Spectral gap of a quantum graph with eleven vertices and 19 wires

The wires are AD, BE, CH, CI, DI, EF, GJ of length 1; CG, DF, DH, EJ of length 2; AB, AC, AH, BK, CJ, EG, FI, GH of length 4. The Hamiltonian is −d²/dx², with ψ continuous and outgoing slopes that add up to zero at each vertex, so λ₁ = 0. Bound the gap λ₂. Does deleting a wire raise it or lower it?

Bounds are rounded outwards (lower ones down, upper ones up). Percentages and ratios come from the printed bounds.

Cutting BK disconnects the graph, so rearrangement compares it only with an interval of the same length 47 (Nicaise): λ₂ ≥ π²/2209 ≥ 0.00446.

From above, take ψ linear on each wire, with A = −1, B = 4, C = −2, D = −1, E = 1, F = 0, G = −1, H = −2, I = −2, J = −1, K = 12.

wire | ℓ | ∫ψ′² | ∫ψ | ∫ψ²
AB | 4 | 25/4 | 6 | 52/3
AC | 4 | 1/4 | −6 | 28/3
AD | 1 | 0 | −1 | 1
AH | 4 | 1/4 | −6 | 28/3
BE | 1 | 9 | 5/2 | 7
BK | 4 | 16 | 32 | 832/3
CG | 2 | 1/2 | −3 | 14/3
CH | 1 | 0 | −2 | 4
CI | 1 | 0 | −2 | 4
CJ | 4 | 1/4 | −6 | 28/3
DF | 2 | 1/2 | −1 | 2/3
DH | 2 | 1/2 | −3 | 14/3
DI | 1 | 1 | −3/2 | 7/3
EF | 1 | 1 | 1/2 | 1/3
EG | 4 | 1 | 0 | 4/3
EJ | 2 | 2 | 0 | 2/3
FI | 4 | 1 | −4 | 16/3
GH | 4 | 1/4 | −6 | 28/3
GJ | 1 | 0 | −1 | 1
all | 47 | 159/4 | −3/2 | 369

With its mean removed, λ₂ ≤ (159/4)/(369 − (−3/2)²/47) = 2491/23121 ≤ 0.1078.

On all such functions, ∫ψ′² − 0.102∫ψ² has the diagonal (1.308, 1.194, 2.592, 2.796, 2.478, 1.512, 1.626, 1.626, 2.046, 1.512, 0.114) and the off-diagonals −1.017 for ℓ = 1, −0.534 for ℓ = 2 and −0.318 for ℓ = 4. Of its pivots 1.31, 1.12, 2.51, 1.92, 1.52, 0.595, 1.32, −0.162, 21.5, 1.29, 0.0050, one is negative, so these functions' gap exceeds 0.102. The rest of a general ψ vanishes at the vertices, adds its energy without a cross term, and costs at least π²/16. By Cauchy–Schwarz, 1/λ₂ ≤ 1/0.102 + 16/π², so λ₂ ≥ 0.08752. Dividing the wires into equal elements, the same two arguments give:

length | nodes | lower | upper | width/upper | time
1 | 39 | 0.09242 | 0.09330 | 0.94% | 3 ms
1/2 | 86 | 0.09254 | 0.09277 | 0.25% | 6 ms
1/4 | 180 | 0.092571 | 0.092627 | 0.060% | 20 ms
1/8 | 368 | 0.092579 | 0.092593 | 0.015% | 0.1 s

On a wire of length ℓ, a solution of energy k² is fixed by its end values, which allows an exact count. The number of levels below k² is Σ⌊kℓ/π⌋ plus the number of negative Gaussian pivots of the vertex matrix with diagonal Σ cot kℓ and off-diagonals −1/sin kℓ.

Here every kℓ is below π, so only the pivots count.

k | pivots, A to K | count
0.30427 | 4.29, 3.66, 8.26, 6.36, 5.02, 2.00, 4.35, −0.590, 64.2, 4.28, 1.5×10⁻⁵ | 1
0.30428 | 4.29, 3.66, 8.26, 6.36, 5.02, 2.00, 4.35, −0.591, 64.1, 4.28, −5.2×10⁻⁵ | 2

The count alone gives 0.0925802 ≤ λ₂ ≤ 0.0925864, and its lower bound is 21 times the first one.

Deleting a wire removes both a connection and some length. The same count is repeated for each wire that lies on a loop.

deleted | trial ψ at its vertices | new λ₂ ≥ | new λ₂ ≤ | change of midpoint
AB | −1, 4 | 0.075830 | 0.075831 | −18%
BE | 4, 1 | 0.037248 | 0.037249 | −60%
EG | 1, −1 | 0.088028 | 0.088030 | −4.9%
EJ | 1, −1 | 0.081169 | 0.081170 | −12%
FI | 0, −2 | 0.091040 | 0.091041 | −1.7%
AC | −1, −2 | 0.093882 | 0.093883 | +1.4%
AH | −1, −2 | 0.093866 | 0.093867 | +1.4%
CG | −2, −1 | 0.092196 | 0.092198 | −0.42%
CJ | −2, −1 | 0.093002 | 0.093003 | +0.45%
DF | −1, 0 | 0.087524 | 0.087525 | −5.5%
DH | −1, −2 | 0.092601 | 0.092603 | +0.02%
DI | −1, −2 | 0.092504 | 0.092505 | −0.09%
EF | 1, 0 | 0.072129 | 0.072130 | −22%
GH | −1, −2 | 0.094556 | 0.094557 | +2.1%
AD | −1, −1 | 0.091740 | 0.091741 | −0.91%
CH | −2, −2 | 0.093238 | 0.093239 | +0.71%
CI | −2, −2 | 0.092001 | 0.092002 | −0.63%
GJ | −1, −1 | 0.090343 | 0.090344 | −2.4%

Among these, the largest rise is 2.1%, for GH, and the largest fall is 60%, for BE.